The dipole moment μ_z of 1,3,4-oxadiazole from density matrices under an energy cap

1,3,4-Oxadiazole, C₂H₂N₂O, is the planar ring O–CH–N–N–CH, numbered 1 to 5 in that order. The ring atoms lie on a circle in the yz plane, with z pointing from its centre to O1 and numbers increasing from +z towards +y, and outside bonds are radial. Its bonds, and their symmetric copies, are O1–C2 = 1.34, C2–N3 = 1.30, N3–N4 = 1.38 and C–H = 1.09 Å. Ĥ is the Coulomb Hamiltonian of 6 π electrons (30 more are frozen) in 5 orbitals: π₁² π₂² π₃² of Hartree–Fock (RHF) in cc-pVDZ, and the 2 virtual π combinations closest to the STO-3G space. Its rounded integrals define a finite-basis problem, not the continuum one. Energies are in mEh, with totals counted from E(RHF) = −260.625 Eh. The Fock levels are π₁ −695 (54% on O1), π₂ −484 (33% each on N3 and N4), π₃ −391 (31% each on C2 and C5), π₄ 220 (33% each on C2 and C5) and π₅ 281 (31% each on N3 and N4). Percentages are uncertified weights of orbitals on atoms and, below, of vectors in excitations i → a of the RHF determinant (only the largest are listed).

ψ is the lowest of 28 ¹A₁ states (in C₂v), and A is the dipole moment μ_z, Σqz over all charges q, about the centre of nuclear charge (in D). Operators are projected on these states. Enclose ⟨A⟩ in ψ by semidefinite programs over the 106 elements of the one- and two-electron density matrices, given the electron number N, the spin S and an upper bound U on the energy. Bounds are rounded outwards. Widths are taken from the printed bounds; other table entries, intermediate steps and diagnostics use unrounded values.

The one-electron matrix of A has the rounded eigenvalues −5.13, −1.37, −1.33, 4.48, 4.51, and the frozen electrons add 4.17. Filling the unrounded ones from either end with 3 pairs gives A₋ = −11.6 ≤ A ≤ A₊ = 19.5. Shell by shell, RHF gives 4.167 (frozen electrons) − 2×2.635 (π₁) + 2×1.344 (π₂) + 2×0.906 (π₃) ≈ 3.40. Every state has ⟨O†O⟩ ≥ 0 for O ~ aa (D), a†a† (Q) and a†a (G), and ⟨O†O + OO†⟩ ≥ 0 for aaa (T1) and a†aa (T2). For O ~ a†a that keep its spin and spatial symmetry, the eigenstate ψ also obeys 4 Brillouin equations ⟨[Ĥ, O]⟩ = 0 (B) and, being the lowest, stability, ⟨[O†, [Ĥ, O]]⟩ ≥ 0 (St). So ⟨A⟩ lies between the extremes of A over all density matrices that pass these tests and have ⟨Ĥ⟩ ≤ U; no gap is needed. With U = −57.46, from full CI, verified dual solutions give these intervals, whose widths are in units of 0.234, the distance from RHF's 3.395 to the uncertified true 3.161:
conditions | largest block | seconds | energy ≥ | ⟨A⟩ | width
D and occupations ≤ 2 | 9 | 0.22 | −1327 | [−10.1, 17.1] | 120
DQ | 9 | 0.24 | −107 | [0.4, 6.0] | 24
DQG | 13 | 0.37 | −61.2 | [2.3, 4.0] | 7.3
DQG + B | 13 | 0.34 | −61.2 | [2.89, 3.47] | 2.5
DQG + T1 + T2 | 63 | 2.2 | −57.476 | [3.111, 3.211] | 0.43
DQG + T1 + T2 + B | 63 | 2.1 | −57.476 | [3.144, 3.179] | 0.15

B removes 66% of the DQG width. It cannot raise the energy bound, since the relaxed set is closed under orbital rotations. T1 and T2 take the distance from that bound to U from 3.74 to 0.016, for which a square-root law predicts a width of 1.7×√(0.016/3.74) ≈ 0.11; it is 0.1. Keeping occupations between 0 and 2, DQG + B gives [2.85, 3.52] without D, [2.7, 4.0] without Q and [2.0, 4.5] without G.

On states of this N and S, with the squares O†O sorted by O's spin, the DQG certificates read, with rounded multipliers, A − 2.3 ⪰ 0.104(U − Ĥ) + squares, whose mean in ψ includes 43% from singlet G, 21% from triplet G and 20% from singlet Q; and 4.0 − A ⪰ 0.106(U − Ĥ) + squares, whose mean in ψ includes 47% from singlet G, 24% from singlet Q and 12% from triplet G. DQG's extreme one-electron density matrices (uncertified) differ most in:
element | of A | at the minimum | in ψ | at the maximum
π₂–π₄ | 2.72 | −0.091 | −0.027 | 0.049
π₃–π₅ | 2.84 | −0.061 | 0.003 | 0.059
π₄ | −0.74 | 0.087 | 0.069 | 0.068
π₁–π₄ | 0.03 | −0.022 | −0.025 | −0.039
The minimum has |⟨[Ĥ, O]⟩| = 100 for the rotation of π₂ into π₄, and a violated doublet T2 condition, led by a†(π₃) a(π₂) a(π₄). The maximum has |⟨[Ĥ, O]⟩| = 100 for the rotation of π₃ into π₅, and a violated doublet T2 condition, led by a†(π₃) a(π₂) a(π₄).

Looser caps give these intervals, beside the extremes over genuine states under the same cap:
cap U | all ¹A₁ states (uncertified) | DQG | DQG + B | DQG + B + St
none | – | [−11.6, 19.5] | [−9.1, 18.4] | [−2.7, 12.6]
0 (RHF) | [0.2, 6.3] | [0.0, 6.4] | [2.0, 4.6] | [2.0, 4.6]
−55.7 (CISD) | [2.6, 3.7] | [2.2, 4.2] | [2.83, 3.54] | [2.83, 3.54]
−57.46 (full CI) | [3.123, 3.199] | [2.3, 4.0] | [2.89, 3.47] | [2.89, 3.47]

Under the RHF and CISD caps, DQG + B gives a narrower interval than perfect knowledge of which density matrices belong to states would. With no cap, B and St leave 49% of DQG's interval, and B alone 88%. The RHF value, 3.3953, is first excluded by DQG + T1 + T2, and DQG + T1 + T2 + B proves that correlation in this space lowers ⟨A⟩ by 0.216 to 0.252 D. ⟨A⟩ is positive, as DQ is the first to prove.